Is there a complete gap above band 2 of a hexagonal lattice with plane group p6mm?

An atom in the infinite continuum has H = −∇² + V with

V = −1.5 [cos(2x − y) + cos(x − 2y) + cos(x + y)] + 1.5 [cos 2x + cos 2y + cos(2x − 2y)].

The coordinates are the phases bᵢ·r of the cell's reciprocal basis, so ∇² = ∂x² + ∂x∂y + ∂y², with energies in units of ħ²b₁²/2m. Reciprocal vectors G = (h, j) have integer entries, and |G|² = h² + hj + j². Bound Δ = min E₃(k) − max E₂(k), over the whole Brillouin zone of the primitive cell.

Bounds are rounded outwards (lower ones down, upper ones up), and squared distances are rounded up. Percentages and bounds on Δ come from the printed numbers, unless marked “before rounding” or “by slope”.

Term by term V ≥ −(1.5×3 + 1.5×3) = −9, and subdividing the cell proves V ≥ v = −6.76.

Symmetry and time reversal leave 1/12 of the zone, a triangle with corners Γ = (0, 0), M = (1/2, 0) and K = (1/3, 1/3), where |k|² ≤ 1/3. Plane waves up to a cutoff give upper bounds. On the rest H(k) ≥ d(G) = (|G| − |k|max)² − 6.76. If every d exceeds 0.2, subtracting Σ V|G⟩⟨G|V/(d − 0.2) over them (Schur) gives a lower matrix, whose levels below 0.2 are lower bounds at every k. Where a coarse search puts the edges, the two matrices give:

G² up to | waves | least d | E₂ at Γ | E₃ at K
3 | 13 | (√4 − 0.577)² − 6.76 ≈ −4.7 | ≤ −1.24, no lower bound | ≤ 0.11, no lower bound
4 | 19 | (√7 − 0.577)² − 6.76 ≈ −2.5 | ≤ −1.77, no lower bound | ≤ 0.08, no lower bound
13 | 55 | (√16 − 0.577)² − 6.76 ≈ 5.0 | [−2.534, −2.470] | [−0.033, −0.017]
27 | 97 | (√28 − 0.577)² − 6.76 ≈ 15.5 | [−2.5016, −2.5002] | [−0.02340, −0.02315]
49 | 187 | (√52 − 0.577)² − 6.76 ≈ 37.3 | [−2.50098, −2.50097] | [−0.02332, −0.02331]

With 187 waves, the symmetry points and corners show that Δ ≤ −0.02 + 2.51 = 2.49:

k | levels for V = 0 | lower bands, roughly | E₂ | E₃
Γ | 0, 1 (×6) | −2.5 | [−2.51, −2.50] | [0.10, 0.11]
M | 1/4 (×2), 3/4 (×2) | −2.5 | [−2.51, −2.50] | [−0.01, 0.00]
K | 1/3 (×3) | −2.5 | [−2.52, −2.51] | [−0.03, −0.02]

In between, use that H(k) − |k|² is affine in k. Cut the domain into six cells and freeze the two lowest states of each centre. Their top Ritz value is at least E₂ and convex in k, so the corners prove E₂ ≤ −2.47:

corners | top Ritz value there
Γ, (1/4, 0), (1/12, 1/12) | −2.48, −2.48, −2.49
(1/12, 1/12), (1/4, 0), (1/6, 1/6) | −2.49, −2.49, −2.49
(1/6, 1/6), (1/3, 1/12), K | −2.48, −2.49, −2.48
(1/4, 0), (1/3, 1/12), (1/6, 1/6) | −2.49, −2.49, −2.49
(1/4, 0), M, (1/3, 1/12) | −2.48, −2.49, −2.50
(1/3, 1/12), M, K | −2.49, −2.49, −2.47

For E₃, cut the domain afresh, and in each cell add to the lower matrix a large multiple of the projector on the centre's two lowest states. That has rank two, so the least eigenvalue μ is still at most E₃. For any point c, μ − |k − c|² is concave in k, so its least value at the corners bounds the whole cell. With rounded entries this gives E₃ ≥ −0.04:

corners | μ there | c | squared distance to c | least difference
Γ, (1/4, 0), (1/6, 1/6) | 0.10, 0.03, 0.02 | (0.19, 0.12) | 0.08, 0.02, 0.01 | 0.01
(1/6, 1/6), (1/3, 1/12), (1/4, 1/4) | 0.02, 0.00, −0.02 | (1/4, 1/4) | 0.03, 0.03, 0 | −0.03
(1/4, 0), M, (1/6, 1/6) | 0.03, −0.02, 0.02 | (0.41, 0.04) | 0.04, 0.01, 0.05 | −0.03
(1/4, 1/4), (1/3, 1/12), K | −0.02, −0.01, −0.03 | (0.33, 0.25) | 0.01, 0.03, 0.01 | −0.04
(1/3, 1/12), (5/12, 1/6), K | −0.01, −0.02, −0.03 | (0.33, 0.25) | 0.03, 0.01, 0.01 | −0.04
(1/3, 1/12), M, (5/12, 1/6) | −0.01, −0.02, −0.02 | (0.46, 0.08) | 0.02, 0.01, 0.01 | −0.03

Conversely, E₂ ≥ −2.500973 at Γ and E₃ ≤ −0.023312 at K, so Δ ≤ 2.477661. The slack is the distance to that, as a share of its size. Now bisect the worst cell repeatedly, each half keeping its parent's bound if that is better. Here the corner values and distances aren't rounded. For comparison, the last column uses only that √(E + 6.76) has slope at most 1 in k, with at least as many cells.

cells | max E₂ ≤ | min E₃ ≥ | Δ ≥ | slack | time | Δ ≥, by slope
1 + 1 | −2.37 | −0.07 | 2.30 | 7.2% | 28 ms | −0.73
6 + 6 | −2.479 | −0.032 | 2.447 | 1.2% | 0.2 s | 0.94
24 + 24 | −2.4982 | −0.0234 | 2.4748 | 0.12% | 0.7 s | 1.74
100 + 24 | −2.500945 | −0.023323 | 2.477622 | 0.0016% | 1.4 s | 2.12

So 2.477622 ≤ Δ ≤ 2.477661, and the gap is complete. Before rounding, the cutoff's uncertainty in the two levels behind the upper bound makes up 5.8% of this interval. Discarding the cells whose bounds rule them out puts the maximum within 0.11 of Γ and the minimum within 0.0091 of K, up to symmetry, so the gap is indirect.

The same proof at other depths gives:

V scaled by | max E₂ | min E₃ | Δ
0.25 | [0.34, 0.35] | [0.29, 0.30] | [−0.06, −0.04]
0.5 | [−0.49, −0.48] | [0.21, 0.22] | [0.69, 0.71]
0.75 | [−1.45, −1.44] | [0.10, 0.11] | [1.54, 1.56]
1 | [−2.500973, −2.500945] | [−0.023323, −0.023312] | [2.477622, 2.477661]

The gap opens between 0.25 and 0.5 times this depth.